One electron on the bare nuclei of C₃H₅Cl (SMILES C/C=C/Cl)

The 9 nuclei of C₃H₅Cl are fixed by this idealized Z-matrix, in bohr and degrees:
C1
C2 C1 2.8
C3 C2 2.5 C1 124
Cl4 C3 3.25 C2 123 C1 180
H5 C1 2.05 C2 110 C3 −120
H6 C1 2.05 C2 112 C3 0
H7 C1 2.05 C2 110 C3 120
H8 C2 2.05 C1 117 H5 60
H9 C3 2.05 C2 125 C1 0
One nonrelativistic electron in ℝ³ has H = −½Δ − Σ Zᵢ/rᵢ in atomic units. We enclose the deepest levels of this ion, C₃H₅Cl³⁹⁺.

Bounds are rounded outwards (lower ones down, upper ones up). Percentages come from the printed numbers.

Near a nucleus Z, the other 8 attract by Φ + U₁ + U₂ + …, where the multipole Uₗ has the angular mean square (Mₗrˡ)²/(2l+1), so M₁ is the field. Its 1s level should be near e = −Z²/2 − Φ. Distances are shown rounded, but all sums use them unrounded.
Cl4: Φ = 6/7.72 + 6/5.07 + 6/3.25 + 2×1/8.84 + 1/8.22 + 1/5.35 + 1/4.44 ≈ 4.568, so e ≈ −149.068. The fields, 0.57 from C3, 0.23 from C2, 0.10 from C1, 0.051 from H9 and 4 more, combine to M₁ = 0.995; M₂ = 0.237 and M₃ = 0.062.

Cutting space into disjoint balls and their exterior, with Neumann conditions, lowers every level. For a nucleus alone in a ball of radius d, the slopes of hydrogen's regular s and p solutions at Zd give floors, in units of Z²: Cl (d = 0.9) has its first two levels above −0.501×289 and −0.126×289; C (d = 0.7) has no level under −0.522×36; H (d = 0.6) has no level under −2.557. In Cl4's ball the others attract by at most Σ Z/(distance − 0.9) ≈ 6/6.82 + 6/4.17 + 6/2.35 + 2×1/7.94 + 1/7.32 + 1/4.45 + 1/3.54, which rounds up to 5.8. The exterior's potential is harmonic, so it is lowest on some ball's surface. For each ball, here are that attraction, the floors under its first two levels, and the floor under the potential on its surface.
ball | others | first | second | surface
C1 | 9.6 | −28.4 | – | −18.2
C2 | 12.1 | −30.9 | – | −20.7
C3 | 13.2 | −32.0 | – | −21.8
Cl4 | 5.8 | −150.6 | −42.3 | −24.7
H9 (the worst H) | 12.4 | −15.0 | – | −14.1
So at most one level lies under ρ = −42.3, set by Cl4's second level, and the ground energy is at least −150.6, against −800 for the united atom. The balls tried give no ρ a full hartree above the 1s levels of C, so those aren't enclosed.

With that count, Temple's lower bound lies about σ²/(−42.3 − e) under the energy of a trial function with variance σ². A plain 1s has σ² ≈ M₁²/Z² + 9M₂²/2Z⁴ + 45M₃²/Z⁶. The factor 1 + Σ Uₗ(1/(lZ²) + r/((l+1)Z)), over l ≤ L, cancels those multipoles and gains about 9M₁²/4Z⁴ + 15M₂²/2Z⁶ + 525M₃²/8Z⁸.
Cl4: σ² ≈ 0.995²/289 + 0.237²/18560 + 0.062²/536390 ≈ 0.0034, and with every remainder bounded it is at most 0.0035, costing 0.0035/107 = 3.3×10⁻⁵. Polarizing gains 2.7×10⁻⁵ + 1.7×10⁻⁸ + 3.6×10⁻¹¹, and leaves σ² ≤ 3.3×10⁻⁶, 1.3×10⁻⁸, 5.2×10⁻⁹ for L = 1, 2, 3.

Temple's and Ritz's bounds take 80 ms of interval arithmetic. The table has the level's enclosure without polarization, its widths before rounding as L grows, and the best enclosure.
level | near | L=0 | widths at L=1, 2, 3 | best | width/Φ
1 | Cl4 | [−149.068362, −149.068329] | 3×10⁻⁸, 1×10⁻¹⁰, 5×10⁻¹¹ | [−149.068356352, −149.068356351] | 2×10⁻⁸%

To more digits Cl4's e is in [−149.0683297, −149.0683296], so level 1 lies between 2.66×10⁻⁵ and 2.68×10⁻⁵ below it. The balls' −150.6 was 1.0% too low.